Fermions at fillings 1/4, 3/8 and 3/5 of the n = 3 Landau level, with dipolar repulsion

Spin-polarized fermions on the infinite plane are confined to the n = 3 Landau level, with ν particles per flux quantum. Lengths are in magnetic lengths. Parallel dipoles stand side by side in a frozen Gaussian transverse state with oscillator length 0.15. The net contact term is tuned to zero, and the rest falls as 1/r³. The pair potential is v(r) = (4/√π) ∫₀^∞ s² exp(−s²r²) ds/(1 + 0.045s²)^(3/2). The level's form factor is F = 1 − (3/2)x + (3/8)x² − (1/48)x³, with x = k². We bound ε, the least interaction energy per particle less the uniform mean field, in this projected model.

Bounds are rounded outwards: lower ones and their terms down, and upper ones (the trial states' energies) up. Gaps and percentages come from the printed numbers.

The guiding centres Rⱼ have a structure factor s = ⟨|Σⱼ exp(ik·Rⱼ)|²⟩/N ≥ 0, averaged over angles and without the mean density's peak. Write x = k² and [f] = ∫s f exp(−x/2) dx. A particle has on average aₘ = 2ν − 2(−1)ᵐ + [Lₘ] ≥ 0 partners of relative angular momentum m, with Laguerre's Lₘ(x). The statistics make aₘ = 0 for even m. Pairs of holes can't be negative in number either, so aₘ ≥ 8 − 4/ν for odd m. With U = (1 − (3/2)x + (3/8)x² − (1/48)x³)² v̂/(4π), ε = ε₀ + [U]/2, where ε₀ = −½∫U exp(−x/2) dx = −1.55978, rounded down. Since s ≥ 0, any W ≤ U has [W] ≤ [U]. A certificate is a W whose moment the constraints bound from below. Interval arithmetic proves each inequality for all x > 0.

Those are the pair constraints. For three-fermion operators O, ⟨O†O + OO†⟩ ≥ 0 gives matrix conditions on the same unknowns. T2 is for a pair with odd m and a hole with angular momentum j about it, up to some m + j. Its diagonal is aₘ/4 + [ψ] ≥ 1, where ψ = 2(i!/(i + l)!) xˡ Lᵢ⁽ˡ⁾(x)² exp(−x/2), i = min(m, j) and l = |m − j|. T1 is for three particles, up to some total angular momentum, and starts with 3a₁ + a₃ ≥ 16 − 16/(3ν).

ν = 1/4.
W = 0.542L₀ + 0.295L₂ + 0.029L₃ + 0.284L₄ + 0.078L₅ + 0.453L₆ + 0.055L₇ = 1.736 − 5.306x + 10.816x²/2 − 12.93x³/6 + 9.394x⁴/24 − 3.951x⁵/120 + 0.838x⁶/720 − 0.055x⁷/5040 ≤ U

x | 0.5 | 0.9 | 2 | 4.4 | 7 | 10.2 | 15
U | 0.2716 | 0.0084 | 0.9146 | 0.0241 | 4.993 | 10.38 | 75.94
W | 0.1891 | 0.0081 | 0.7982 | 0.0221 | 4.785 | 10.37 | 71.75

So [W] = 2.824 − 3.472ν + 0.029a₃ + 0.078a₅ + 0.055a₇, and ε ≥ −1.5598 + 0.9780 = −0.5818.

ν = 3/8. Use T2 for m = 5 and j = 4, with ψ = (2/5)x(5 − 10x + 5x² − (5/6)x³ + (1/24)x⁴)² exp(−x/2). The optimum with pair constraints alone violates it, with a₅/4 + [ψ] = 0.593.
W = 0.463L₀ + 0.284L₂ + 0.243L₄ + 0.04575L₅ + 0.43L₆ + 0.04L₇ + 0.027ψ = 1.50575 − 4.62875x + 9.4895x²/2 − 11.4295x³/6 + 8.32175x⁴/24 − 3.46575x⁵/120 + 0.71x⁶/720 − 0.04x⁷/5040 + 0.027ψ ≤ U

x | 0.5 | 0.9 | 2 | 5 | 7 | 9.9 | 15
U | 0.2716 | 0.0084 | 0.9146 | 0.1311 | 4.993 | 11.13 | 75.94
W | 0.1658 | 0.0071 | 0.6816 | 0.1280 | 4.881 | 11.11 | 75.81

So [W] = 2.6955 − 3.0115ν + 0.039a₅ + 0.04a₇ + 0.027(a₅/4 + [ψ] − 1), and ε ≥ −1.5598 + 0.7830 = −0.7768.

ν = 3/5. Use T2 for m = 5 and j = 4, with ψ = (2/5)x(5 − 10x + 5x² − (5/6)x³ + (1/24)x⁴)² exp(−x/2). The optimum with pair constraints alone violates it, with a₅/4 + [ψ] = 0.719.
W = 0.462L₀ + 0.283L₂ + 0.242L₄ + 0.046L₅ + 0.429L₆ + 0.039L₇ + 0.028ψ = 1.501 − 4.611x + 9.449x²/2 − 11.373x³/6 + 8.272x⁴/24 − 3.439x⁵/120 + 0.702x⁶/720 − 0.039x⁷/5040 + 0.028ψ ≤ U

x | 0.5 | 0.9 | 2 | 4.9 | 7 | 9.8 | 15
U | 0.2716 | 0.0084 | 0.9146 | 0.0737 | 4.993 | 11.31 | 75.94
W | 0.1661 | 0.0077 | 0.6803 | 0.0694 | 4.867 | 11.29 | 75.22

So [W] = 0.9928 + 0.039(a₅ − 4/3) + 0.039(a₇ − 4/3) + 0.028(a₅/4 + [ψ] − 1), and ε ≥ −1.55978 + 0.49640 = −1.06338.

Upper bounds come from Hartree–Fock states. Uniform occupation gives νε₀, and each density wave adds its direct energy less its exchange. Three crystals that converged poorly are left out.

State | ν = 1/4 | ν = 3/8 | ν = 3/5
uniform occupation | −0.389 | −0.584 | −0.9358
stripes | −0.484 (period 6.9) | −0.684 (period 7.2) | −1.0017 (period 7.3)
triangular crystal of 2-particle bubbles | −0.503 | −0.626 | −0.9562 (of holes)
triangular crystal of 3-particle bubbles | −0.508 | −0.682 | −0.9941 (of holes)
triangular crystal of 4-particle bubbles | −0.467 | −0.690 | −1.0025 (of holes)
triangular crystal of 5-particle bubbles | −0.414 | −0.672 | −0.9943 (of holes)

Optimized lower bounds follow, first from the pair constraints up to a given m, and last with one group of them left out.

Constraints | ν = 1/4 | ν = 3/8 | ν = 3/5 | Time
s ≥ 0 alone | −1.560 | −1.560 | −1.5598 | –
m ≤ 1 | −1.560 | −1.560 | −1.5598 | 0.03 s
m ≤ 3 | −1.560 | −1.560 | −1.5598 | 0.04 s
m ≤ 5 | −1.560 | −1.560 | −1.5598 | 0.04 s
m ≤ 7 | −0.580 | −0.781 | −1.0654 | 0.06 s
m ≤ 11 | −0.559 | −0.778 | −1.0645 | 0.09 s
m ≤ 15 | −0.559 | −0.778 | −1.0642 | 0.2 s
m ≤ 19 | −0.559 | −0.778 | −1.0642 | 0.2 s
pairs and T1 to 15 | −0.559 | −0.764 | −1.0470 | 0.2 s
pairs and T2 to 4 | −0.559 | −0.775 | −1.0640 | 0.1 s
pairs and T2 to 10 | −0.554 | −0.748 | −1.0405 | 0.3 s
pairs and T1 to 15 and T2 to 16 | −0.552 | −0.744 | −1.0373 | 1.1 s
m ≤ 19 without the statistics' zeros | −0.559 | −0.778 | −1.0642 | –
m ≤ 19 without aₘ ≥ 0 | −0.664 | −0.813 | −1.0642 | –
m ≤ 19 without hole pairs | – | – | −1.0816 | –

With gaps relative to the best trial state's gain over uniform occupation:
At ν = 1/4, −0.552 ≤ ε ≤ −0.508 (37%); T1 and T2 close 14% of the gap that pairs leave.
At ν = 3/8, −0.744 ≤ ε ≤ −0.690 (51%); T1 and T2 close 39% of the gap that pairs leave.
At ν = 3/5, −1.0373 ≤ ε ≤ −1.0025 (52%); T1 and T2 close 44% of the gap that pairs leave.

The first amplitudes at the relaxations' optima are uncertified, and 0 means under 0.0005.

m | 1 | 3 | 5 | 7
pseudopotential Vₘ | 0.103 | 0.113 | 0.150 | 0.104
ν = 1/4: aₘ with pair constraints | 1.03 | 0 | 0 | 0
with T1 and T2 | 1.07 | 0 | 0 | 0
in the best trial state | 1.50 | 0.50 | 0.04 | 0.19
ν = 3/8: aₘ with pair constraints | 1.99 | 0.40 | 0 | 0
with T1 and T2 | 1.59 | 1.12 | 0.30 | 0.05
in the best trial state | 1.82 | 0.97 | 0.72 | 0.84
ν = 3/5: aₘ with pair constraints | 2.65 | 1.88 | 1.33 | 1.33
with T1 and T2 | 2.46 | 2.15 | 1.63 | 1.47
in the best trial state | 2.55 | 2.03 | 1.93 | 2.02